The bottom of a frustrated band on an infinite decorated chain of four sites per cell

The operator cᵢ† puts a particle on site i. H is the sum of h over all shifts of the site numbers by multiples of 4. Enclose the lowest one-particle energy E₀ for
  (a) h = (2c₁†c₂ − 2c₂†c₃ + 2c₂†c₄ + c₃†c₆ − 2c₃†c₇ + c₄†c₅ + h.c.)
  (b) h = (c₁†c₂ − c₂†c₃ − c₂†c₄ + c₃†c₆ − c₃†c₇ + c₄†c₅ + h.c.)
  (c) h = (c₁†c₂ + 2c₂†c₃ − c₂†c₄ + c₃†c₆ + c₃†c₇ + 2c₄†c₅ + h.c.) + 2c₁†c₁ + 2c₂†c₂
  (d) h = (−c₁†c₂ − c₂†c₃ − c₂†c₄ − c₃†c₆ − c₃†c₇ + c₄†c₅ + h.c.)

Bounds, including intermediate ones, are rounded outwards (lower ones down, upper ones up). Percentages come from the rounded numbers as printed.

(a) For amplitudes that gain a phase z = exp(ik) per cell, H becomes
  [0, 2, 0, z⁻¹]
  [2, 0, −2 + z⁻¹, 2]
  [0, −2 + z, −2z − 2z⁻¹, 0]
  [z, 2, 0, 0]
Making every hopping negative can only lower E₀, as replacing ψ by |ψ| shows. The least ratio Hψ/ψ of any positive ψ is then a lower bound (Barta). With all hoppings negative and z = 1, (2, 5, 7, 2) goes to (−12, −29, −43, −12), so E₀ ≥ −43/7 ≥ −6.15.

With the true signs, and x = cos k in [−1, 1], the leading minors of H + 4.4 are
  4.4
  15.36
  −43.84x + 45.584 ≥ 1.744, least at x = 1
  −32x² − 73.696x + 108.7696 ≥ 3.0736, least at x = 1
The last is never negative and the others are positive, so by Sylvester's criterion E₀ ≥ −4.4. But det(H + 4.3) = −32x² − 58.868x + 88.0201 is −2.8479 at x = 1, so a level lies below −4.3.

Hence −4.4 ≤ E₀ ≤ −4.3, a gap of 2.3% of the upper bound's depth below the spectrum's mean (at 0). Numerically (uncertified) E₀ ≈ −4.3503, so the upper bound has 50% of the slack.

(b) Now H(z) is
  [0, 1, 0, z⁻¹]
  [1, 0, −1 + z⁻¹, −1]
  [0, −1 + z, −z − z⁻¹, 0]
  [z, −1, 0, 0]
With all hoppings negative and z = 1, (3, 7, 9, 3) goes to (−10, −24, −32, −10), so E₀ ≥ −32/9 ≥ −3.56.

With the true signs, the leading minors of H + 2.3 are
  2.3
  4.29
  −3.98x + 5.267 ≥ 1.287, least at x = 1
  4x² − 6.554x + 3.5341 ≥ 0.8494, least at x ≈ 0.819
So E₀ ≥ −2.3. But det(H + 2.2) = 4x² − 4.816x + 1.2256 is −0.224 at x = 0.6, so a level lies below −2.2.

Hence −2.3 ≤ E₀ ≤ −2.2, a gap of 4.5% of the upper bound's depth below the spectrum's mean (at 0). Numerically E₀ ≈ −2.2207, so the lower bound has 79% of the slack.

(c) Now H(z) is
  [2, 1, 0, 2z⁻¹]
  [1, 2, 2 + z⁻¹, −1]
  [0, 2 + z, z + z⁻¹, 0]
  [2z, −1, 0, 0]
With all hoppings negative and z = 1, (2, 5, 8, 3) goes to (−7, −19, −31, −9), so E₀ ≥ −31/8 ≥ −3.88.

With the true signs, the leading minors of H + 2.3 are
  4.3
  17.49
  17.78x + 18.727 ≥ 0.947, least at x = −1
  −8x² + 4.694x + 13.6221 ≥ 0.9281, least at x = −1
So E₀ ≥ −2.3. But det(H + 2.2) = −8x² + 1.456x + 8.1376 is −1.3184 at x = −1, so a level lies below −2.2.

Hence −2.3 ≤ E₀ ≤ −2.2, a gap of 3.1% of the upper bound's depth below the spectrum's mean (at 1). Numerically E₀ ≈ −2.2621, so the upper bound has 62% of the slack.

(d) Now H(z) is
  [0, −1, 0, z⁻¹]
  [−1, 0, −1 − z⁻¹, −1]
  [0, −1 − z, −z − z⁻¹, 0]
  [z, −1, 0, 0]
With all hoppings negative and z = 1, (3, 7, 9, 3) goes to (−10, −24, −32, −10), so E₀ ≥ −32/9 ≥ −3.56.

With the true signs, the leading minors of H + 3.4 are
  3.4
  10.56
  −27.92x + 29.104 ≥ 1.184, least at x = 1
  −4x² − 72.528x + 77.8336 ≥ 1.3056, least at x = 1
So E₀ ≥ −3.4. But det(H + 3.3) = −4x² − 65.254x + 66.1421 is −3.1119 at x = 1, so a level lies below −3.3.

Hence −3.4 ≤ E₀ ≤ −3.3, a gap of 3.0% of the upper bound's depth below the spectrum's mean (at 0). Numerically E₀ ≈ −3.3723, so the upper bound has 72% of the slack.